Local energies of the spin-½ Ising bond-alternating chain with a field along x

Each cell n ∈ ℤ has spins aₙ and bₙ of length ½ (ħ = 1), and

H = Σₙ [−aᶻₙbᶻₙ − 2 bᶻₙaᶻₙ₊₁ − aˣₙ − bˣₙ].

Bound the ground-state energy per cell, e, by Barta's inequality with Jastrow functions.

Bounds are rounded outwards (lower ones down, upper ones and ⟨H⟩ up), but a fraction's decimal after ≈ is rounded to the nearest. Gaps come from the printed bounds.

No off-diagonal element in the z basis is positive. The ground state is then nonnegative, so for any ψ > 0, e is an average of the local energy Hψ/ψ per cell over configurations, and at least its minimum. A pattern lists the sites in the order a₁, b₁, a₂, … and repeats.

For ψ = 1 the local energy is −1.75 on ↑↑, −0.25 on ↑↓, −1 on ↑↑↑↓, −0.75 on ↑↑↓↓, −1.25 on ↑↓↓↑ and −17/12 on ↑↑↑↓↓↑, and a search of all patterns finds nothing lower than −1.75.

For ψ = Πₙ u^(2 (aᶻₙbᶻₙ + bᶻₙaᶻₙ₊₁)), lowering aᶻₙ multiplies ψ by u^(−2bᶻₙ₋₁ − 2bᶻₙ); lowering bᶻₙ, by u^(−2aᶻₙ − 2aᶻₙ₊₁) (with the values before the move).

pattern | local energy | at u = 7/5
↑↑ | −0.75 − u⁻² | −1.2602
↑↓ | 0.75 − u² | −1.2100
↑↑↑↓ | −0.5 − 0.25(u⁻² + u²) | −1.1176
↑↑↓↓ | −0.75 | −0.7500
↑↓↓↑ | −1.25 | −1.2500
↑↑↑↓↓↑ | −13/12 − (1/3)u⁻² | −1.2534

Each piece of the local energy depends on at most three consecutive spins, so a configuration is a path through overlapping words, and the lowest is a cycle. The table shows a few, including the lowest from a search of them all, the pattern ↑↑, so e ≥ −247/196 ≈ −1.2602.

For ψ = Πₙ u^(2 aᶻₙbᶻₙ) v^(2 (aᶻₙaᶻₙ₊₁ + bᶻₙbᶻₙ₊₁)) w^(2 bᶻₙaᶻₙ₊₁), lowering aᶻₙ multiplies ψ by u^(−2bᶻₙ) v^(−2aᶻₙ₋₁ − 2aᶻₙ₊₁) w^(−2bᶻₙ₋₁); lowering bᶻₙ, by u^(−2aᶻₙ) v^(−2bᶻₙ₋₁ − 2bᶻₙ₊₁) w^(−2aᶻₙ₊₁).

pattern | local energy | at u = 9/7, v = 16/15, w = 14/9
↑↑ | −0.75 − u⁻¹v⁻²w⁻¹ | −1.1895
↑↓ | 0.75 − uv⁻²w | −1.0078
↑↑↑↓ | −0.25(u⁻¹v⁻²w + u⁻¹v²w⁻¹ + uv⁻²w⁻¹ + uv²w) | −1.1586
↑↑↓↓ | 0.25 − u⁻¹v²w | −1.1266
↑↓↓↑ | −0.25 − uv²w⁻¹ | −1.19041
↑↑↓↑↑↓ | 0.25 − (1/3)(u⁻¹w + uw⁻¹ + uv²w) | −1.1873
↑↓↑↓↓↑↓↑ | 0.25 − 0.5(uw⁻¹ + uw) | −1.1633

With words of five spins, the search finds no cycle below the pattern ↑↓↓↑, so e ≥ −1.1905.

A matrix-product state of bond dimension 16 gives e ≤ −1.1569. Each row below optimizes one factor for every product of z components of its type and of even degree. Distances count places in the order above. The factors printed above were simplified, so a row of the same type can do better. A gap is the distance to −1.1569 as a fraction of |e| ≈ 1.1569.

products | factors | e ≥ | gap | some lowest patterns | ⟨H⟩ in ψ | time
pairs, distance ≤ 1 | 2 | −1.25001 | 8.0% | ↑↑, ↑↓, ↓↑ | −1.138 | 0.01 s
pairs, distance ≤ 2 | 4 | −1.189 | 2.8% | ↑↑, ↑↓↓↑, ↑↑↓↑↑↓ | −1.1554 | 0.03 s
pairs, distance ≤ 3 | 6 | −1.175 | 1.6% | ↑↑, ↑↑↑↓, ↑↑↓↑ | −1.15627 | 0.03 s
pairs, distance ≤ 4 | 8 | −1.170 | 1.1% | ↑↑, ↓↓, ↑↓↓↑ | −1.15647 | 0.02 s
pairs, distance ≤ 5 | 10 | −1.169 | 1.0% | ↑↑, ↓↓, ↑↑↑↑↓↑ | −1.15643 | 0.07 s
pairs, distance ≤ 6 | 12 | −1.168 | 0.96% | ↑↑, ↓↓, ↑↑↑↓↓↑ | not computed | 0.2 s
degree ≤ 4, distance ≤ 3 | 8 | −1.172 | 1.3% | ↑↑, ↓↑, ↓↓ | −1.15653 | 0.03 s
degree ≤ 4, distance ≤ 4 | 16 | −1.1637 | 0.59% | ↑↑, ↓↓, ↑↓↓↑ | −1.15689 | 0.04 s

So local energies and that state give −1.1637 ≤ e ≤ −1.1569. The lower bound comes from the optimized factors of the row “degree ≤ 4, distance ≤ 4”, by a separate certificate that is not printed. For comparison, locally translation-invariant density matrices on seven spins give e ≥ −1.1587 (0.3 s), a gap of 0.0018, which is 3.8 times narrower than the 0.0068 of local energies. Altogether, with those density matrices, −1.1587 ≤ e ≤ −1.1569.